Two-electron density-matrix bounds for 1,2,3-trioxolane (C₂H₄O₃), (6e, 6o)

The model geometry is Cs, with these bond lengths in Å: C1–C2 1.56; C1–O3, C2–O1 1.41; O1–O2, O2–O3 1.41; C1–H1, C2–H4 1.10; C1–H2, C2–H3 1.09. Angles: O3–C1–C2 103°, O2–O3–C1 105°, H1–C1–C2 111°, H2–C1–C2 114°. Dihedrals: H1–C1–C2–O1 −119°, H2–C1–C2–O1 115°, O3–C1–C2–O1 0°, O2–O3–C1–C2 about −27°. H is the Coulomb Hamiltonian of 6 electrons in the 6 natural orbitals of a ¹A′ CASSCF/cc-pVDZ solution, with 17 inner orbitals (10 a′, 7 a″) kept full. This finite model is defined by its integrals in double precision, and its lower bounds say nothing about the continuum.

Orbitals (Cs labels; main atomic weights):
1 (a′): σ(C–C, C–H); C 2p 44%, C 2s 28%
2 (a″): σ(C1–H1, C2–H4); H1/H4 1s 47%, C 2p 40%
3 (a′): σ(C1–C2); C 2p 80%, H1/H4 1s 15%
4 (a″): σ*(C1–C2); C 2p 49%, C 2s 37%
5 (a′): σ*(C1–H1, C2–H4); H1/H4 1s 54%, C 2p 26%
6 (a″): σ*(C–C, C–H); C 2p 51%, H1/H4 1s 43%

The determinant Φ with occupations |222000⟩ lies at −302.4505 hartree. E is H's lowest singlet eigenvalue, in millihartree (mEh) from there, and −E will be called the correlation energy. How closely does each positivity condition bound E, and what does it forbid?

Energy bounds are rounded outwards (lower ones down, upper ones up). The gaps and percentages that follow come from the printed numbers, and are rounded down where marked ≥.

⟨H⟩ is linear in the one- and two-electron density matrices (the moments), so its minimum under conditions that every state obeys is a lower bound, here certified in interval arithmetic. The minimizing moments are called the optimum. With annihilators a, occupations n = a†a and their total N, ⟨B†B⟩ ≥ 0 for any linear combination B of monomials aa (D), a†a† (Q) or a†a (G). For aaa (T1) or a†aa (T2), the three-electron terms cancel in ⟨B†B + BB†⟩ ≥ 0. The moments are spin-invariant, and obey the sum rules ⟨X(N − 6)⟩ = ⟨XS_z⟩ = 0 for X = 1 or a†a. So the 6 electrons form 6 singlet and 9 triplet pairs, as do the 6 holes. The 201 distinct moments fill blocks of these sizes.
operators | A′ | A″
D, Q, spin 0 | 12 | 9
D, Q, spin 1 | 6 | 9
G, spin 0 | 18 | 18
G, spin 1 | 18 | 18
T1, spin 1/2 | 35 | 35
T1, spin 3/2 | 10 | 10
T2, spin 1/2 | 108 | 108
T2, spin 3/2 | 45 | 45

H couples Φ by V = 111 mEh to a function with occupations |211011⟩ that lies Δ = 2095 above it, so those two alone reach about Δ/2 − √(V² + Δ²/4) = −5.9. Full CI (92 ¹A′ functions) gives a state Ψ with the leading weights |222000⟩ 0.970, |211011⟩ 0.0041, |112011⟩ 0.0031, |112110⟩ 0.0025, |220200⟩ 0.0025, |202020⟩ 0.0023 and occupations 1.983, 1.980, 1.978, 0.021, 0.020, 0.019. Ψ proves E ≤ −55.6369 and is numerically exact, so a lower bound's gap to that is its own slack. Among cheaper upper bounds, CISD (30 functions) gives −54.55, CISDT (62 functions) gives −54.61 and CISDTQ (87 functions) gives −55.6312.

In the ladder, Pauli caps each spin orbital at one electron. An eigenvalue is the least value of a condition's mean square over B with coefficients of norm 1, and the last column has those below −10⁻⁵ of the next two conditions, at each optimum.
conditions | E ≥ | gap | gap over −E | seconds | eigenvalues
D | −2141 | 2085.3631 | 3748% | 0.05 | Q −2.0, G −6.0
D+Pauli | −1533 | 1477.3631 | 2655% | 0.05 | Q −0.99, G −2.6
DQ | −152.0 | 96.3631 | 173% | 0.06 | G −0.18, T1 −0.072
DG | −59.33 | 3.6931 | 6.6% | 0.1 | Q −0.016, T1 −0.012
DQG | −58.03 | 2.3931 | 4.3% | 0.2 | T1 −0.0023, T2 −0.0037
DQG+T1 | −55.967 | 0.3301 | 0.59% | 0.3 | T2 −0.00087
DQG+T2 | −55.6834 | 0.0465 | 0.084% | 0.8 | –
DQG+T1+T2 | −55.6829 | 0.0460 | 0.083% | 1.1 | –

D alone lets orbital 2 [σ(C1–H1, C2–H4)] hold 2.90 electrons, and Pauli closes 29% of the D gap.

The D+Pauli optimum violates Q, for example on orbitals 1 [σ(C–C, C–H)] and 2 [σ(C1–H1, C2–H4)]. Take B₁ = a†₁↑a†₁↓ and B₂ = a†₂↑a†₂↓.
rounded mean of | Ψ | D+Pauli
B₁†B₁ = (1−n₁↑)(1−n₁↓) = 1 − n₁↑ − n₁↓ + n₁↑n₁↓ | 0.003 | 0.178
B₂†B₂ = (1−n₂↑)(1−n₂↓) = 1 − n₂↑ − n₂↓ + n₂↑n₂↓ | 0.005 | −0.132
B₁†B₂ = a₁↓a₁↑a†₂↑a†₂↓ = a†₂↑a†₂↓a₁↓a₁↑ | 0.003 | −0.804
The last column's −0.132 for B₂ is already impossible, and the cross term makes it worse. For B = B₁ + B₂, ⟨B†B⟩ = 0.178 − 0.132 − 2×0.804 = −1.562, against 0.014 in Ψ. In all, Q closes 93% of the D+Pauli gap. Imposing this 2×2 block alone gives E ≥ −1465, or 4.9% of the gain from Q. All of Q on these 2 orbitals gives E ≥ −1394, or 10% of that gain.

The DQ optimum violates G, for example on orbitals 1 [σ(C–C, C–H)], 2 [σ(C1–H1, C2–H4)], 3 [σ(C1–C2)], 4 [σ*(C1–C2)], 5 [σ*(C1–H1, C2–H4)] and 6 [σ*(C–C, C–H)]. Take B₁ = a†₄↑a₃↑, B₂ = a†₁↑a₆↑ and B₃ = a†₂↑a₅↑.
rounded mean of | Ψ | DQ
B₁†B₁ = n₃↑(1−n₄↑) = n₃↑ − n₃↑n₄↑ | 0.983 | 0.975
B₂†B₂ = (1−n₁↑)n₆↑ = n₆↑ − n₁↑n₆↑ | 0.001 | 0.025
B₃†B₃ = (1−n₂↑)n₅↑ = n₅↑ − n₂↑n₅↑ | 0.005 | 0.025
B₁†B₂ = a†₃↑a₄↑a†₁↑a₆↑ = −a†₁↑a†₃↑a₆↑a₄↑ | 0.014 | 0.157
B₁†B₃ = a†₃↑a₄↑a†₂↑a₅↑ = −a†₂↑a†₃↑a₅↑a₄↑ | 0.012 | 0.156
B₂†B₃ = a†₆↑a₁↑a†₂↑a₅↑ = −a†₂↑a†₆↑a₅↑a₁↑ | 0.002 | 0.000
For B = B₁ − 3B₂ − 3B₃, the last column gives ⟨B†B⟩ = 0.975 + 9×0.025 + 9×0.025 − 6×0.157 − 6×0.156 + 18×0.000 = −0.453, against 0.917 in Ψ. In all, G closes 98% of the DQ gap. Imposing this 3×3 block alone gives E ≥ −147.7, or 4.6% of the gain from G.

The DG optimum violates Q, for example on orbitals 1 [σ(C–C, C–H)] and 4 [σ*(C1–C2)]. Take B₁ = a†₄↑a†₄↓ and B₂ = a†₁↑a†₁↓.
rounded mean of | Ψ | DG
B₁†B₁ = (1−n₄↑)(1−n₄↓) = 1 − n₄↑ − n₄↓ + n₄↑n₄↓ | 0.9858 | 0.9877
B₂†B₂ = (1−n₁↑)(1−n₁↓) = 1 − n₁↑ − n₁↓ + n₁↑n₁↓ | 0.0029 | 0.0006
B₁†B₂ = a₄↓a₄↑a†₁↑a†₁↓ = a†₁↑a†₁↓a₄↓a₄↑ | −0.0402 | −0.0556
In the last column the cross term's size exceeds the Cauchy–Schwarz limit √(0.9877×0.0006) = 0.0243. For B = B₁ + 12B₂, ⟨B†B⟩ = 0.9877 + 144×0.0006 − 24×0.0556 = −0.2603, against 0.4386 in Ψ. In all, Q closes 35% of the DG gap. Imposing this 2×2 block alone gains next to nothing. All of Q on these 2 orbitals gains next to nothing.

The DQG optimum violates T1, for example on orbitals 1 [σ(C–C, C–H)], 2 [σ(C1–H1, C2–H4)], 4 [σ*(C1–C2)] and 6 [σ*(C–C, C–H)]. Take B₁ = a₆↑a₂↑a₁↑ and B₂ = a₄↑a₂↑a₁↑ (braces are anticommutators).
rounded mean of | Ψ | DQG
{B₁†, B₁} = n₁↑n₂↑n₆↑ + (1−n₁↑)(1−n₂↑)(1−n₆↑) = 1 − n₁↑ − n₂↑ − n₆↑ + n₁↑n₂↑ + n₁↑n₆↑ + n₂↑n₆↑ | 0.0040 | 0.0036
{B₂†, B₂} = n₁↑n₂↑n₄↑ + (1−n₁↑)(1−n₂↑)(1−n₄↑) | 0.0046 | 0.0022
{B₁†, B₂} = [n₁↑n₂↑ − (1−n₁↑)(1−n₂↑)]a†₆↑a₄↑ = −(1 − n₁↑ − n₂↑)a†₆↑a₄↑ | 0.0032 | 0.0041
In the last column the cross term's size exceeds the Cauchy–Schwarz limit √(0.0036×0.0022) = 0.0028. For B = B₁ − B₂, ⟨B†B + BB†⟩ = 0.0036 + 0.0022 − 2×0.0041 = −0.0024, against 0.0022 in Ψ. In all, T1 closes 86% of the DQG gap. Imposing this 2×2 block alone gives E ≥ −57.98, or 2.4% of the gain from T1. All of T1 on these 4 orbitals gives E ≥ −57.98, or 2.4% of that gain.

The DQG optimum violates T2, for example on orbitals 3 [σ(C1–C2)], 4 [σ*(C1–C2)] and 6 [σ*(C–C, C–H)]. Take B₁ = a†₄↓a₆↑a₃↑ and B₂ = a†₄↓a₄↑a₃↑.
rounded mean of | Ψ | DQG
{B₁†, B₁} = n₃↑(1−n₄↓)n₆↑ + (1−n₃↑)n₄↓(1−n₆↑) = n₄↓ − n₃↑n₄↓ + n₃↑n₆↑ − n₄↓n₆↑ | 0.0081 | 0.0065
{B₂†, B₂} = n₃↑n₄↑(1−n₄↓) + (1−n₃↑)(1−n₄↑)n₄↓ | 0.0039 | 0.0023
{B₁†, B₂} = [n₃↑(1−n₄↓) − (1−n₃↑)n₄↓]a†₆↑a₄↑ = (n₃↑ − n₄↓)a†₆↑a₄↑ | −0.0051 | −0.0046
In the last column the cross term's size exceeds the Cauchy–Schwarz limit √(0.0065×0.0023) = 0.0039. For B = B₁ + 2B₂, ⟨B†B + BB†⟩ = 0.0065 + 4×0.0023 − 4×0.0046 = −0.0027, against 0.0033 in Ψ. In all, T2 closes 98% of the DQG gap. Imposing this 2×2 block alone gives E ≥ −57.99, or 1.7% of the gain from T2. All of T2 on these 3 orbitals gives E ≥ −57.98, or 2.1% of that gain.

T2 closes 86% of the DQG+T1 gap. Its eigenvalue −0.00087 at that optimum belongs to B = 0.28 a†₆↑a₅↑a₂↑ + 0.25 a†₅↑a₆↑a₂↑ + 0.25 a†₅↓a₆↓a₂↑ + 0.23 a†₆↓a₅↓a₂↑ + 0.22 n₅↑a₁↑ + …

The optima's moments, here and above, are uncertified. In this selection, n with no arrow counts both spins, and S is an orbital's spin.
rounded mean of | Ψ | DQG+T1+T2 | DQG+T1 | DQG | DQ
n₁ | 1.983 | 1.983 | 1.983 | 1.981 | 1.950
n₂ | 1.980 | 1.980 | 1.979 | 1.978 | 1.950
n₃ | 1.978 | 1.978 | 1.977 | 1.978 | 1.950
n₄ | 0.021 | 0.021 | 0.021 | 0.021 | 0.050
n₅ | 0.020 | 0.020 | 0.020 | 0.021 | 0.051
n₆ | 0.019 | 0.019 | 0.019 | 0.021 | 0.050
a†₄↑a†₄↓a₃↓a₃↑ | −0.050 | −0.050 | −0.049 | −0.047 | −0.064
a†₅↑a†₅↓a₂↓a₂↑ | −0.048 | −0.048 | −0.047 | −0.047 | −0.016
a†₄↑a†₄↓a₁↓a₁↑ | −0.040 | −0.040 | −0.040 | −0.051 | −0.100
S₅·S₆ | −0.005 | −0.005 | −0.005 | −0.006 | −0.002
S₁·S₂ | −0.004 | −0.004 | −0.004 | −0.005 | 0.000

So −55.6829 ≤ E ≤ −55.6369. CISD provably holds at least 54.55/58.03 ≥ 94.0% of the correlation energy by DQG, and 54.55/55.6829 ≥ 97.9% by DQG+T1+T2.